Gap of an XYZ ferromagnet at its factorizing field on the pyrochlore lattice

Spins ½ sit on the pyrochlore lattice (each site has 6 neighbours). H sums a term h over the bonds: P + Q, where P projects on |↑↑⟩ − 2|↓↓⟩ and Q on the singlet. Bound the least nonzero level Δ in the limit of large tori.

All bounds are rounded outwards (lower ones down, upper ones up). The percentage width comes from the printed bounds.

In Pauli matrices, h = 1/2 − (9/20)XX′ − (1/20)YY′ − (3/20)(Z + Z′). The two uniform products of |↑⟩ ± (√2/2)|↓⟩ have zero energy, and overlap by 1/3 per site. This H also governs the second moments of a random circuit of Haar gates on sites of dimension 3.

Upper bounds. Call one ground state's spin 0 and the orthogonal spin 1. Then h gives 01 the energy 9/10 and 11 the energy 1/5, with amplitude −1/10 for 01 ↔ 10 and −√2/5 for 01 ↔ 11. Waves of a few flips become orthogonal to both ground states on large tori. One flip spread evenly over all sites costs 6 × 4/5 = 24/5. The normalized uniform waves of one flip and two on bonds have the matrix [[24/5,−2√6/5], [−2√6/5,44/5]], whose lowest level gives Δ ≤ 4.58. Bloch waves of all configurations within 1, 2 moves of one flip (16, 96 per cell, 0.05 s) give 4.58, 4.55, and 93.4% of the best one's weight is on single flips. Allowing up to 4 moves gains nothing in the first 3 digits.

Lower bounds come from H² ≥ γH. In H², products of disjoint bonds are ≥ 0, and adjacent ones obey {h,h′} ≥ −c(h + h′), with c set by the worse parity sector of three spins:
on ↑↑↑, ↓↓↑, ↓↑↓, ↑↓↓: h + h′ = [[4,−4,0,−4], [−4,13,−5,0], [0,−5,10,−5], [−4,0,−5,13]]/10, {h,h′} = [[8,−28,40,−28], [−28,80,−65,41], [40,−65,50,−65], [−28,41,−65,80]]/100, c = 3/10
Also h² = h. So each bond is left with γ = 1 − 10 × 0.3 ≈ −2.0, which proves nothing.

Knabe's argument squares the star of bonds at each site, which counts each adjacent pair once and each h² twice. The star of 6 has gap ≥ 0.837. Then each bond is left with γ = 0.837 + 0.837 − 1, and Δ ≥ 0.674.
The triangles of bonds have gap 7/5. Square each instead, correct the count of h², and pay c for the adjacent pairs left over. Then each bond is left with γ = 2 × 7/5 − 1 − 6 × 0.3 = 0, which proves nothing.

A semidefinite program instead splits H² − γH, sharing out its nearby products and each P and Q among clusters so that every cluster's operator is ≥ 0:
clusters added | shapes so far | unknown weights | Δ ≥ | seconds
three connected sites | 2 | 4 | 0.247 | 0.03
a site with its neighbours and all their mutual bonds | 3 | 15 | 1.71 | 0.2
loops of 3 and 6 sites | 4 | 20 | 1.93 | 0.4
all connected sets of 4 | 8 | 46 | 1.93 | 0.5
all connected sets of 5 | 18 | 164 | 2.67 | 1
two loops with a common bond, up to 7 sites | 19 | 190 | 3.64 | 1
Without the products of disjoint bonds, the last row would give 1.52.

So 3.64 ≤ Δ ≤ 4.55, a width of 20% of the upper bound.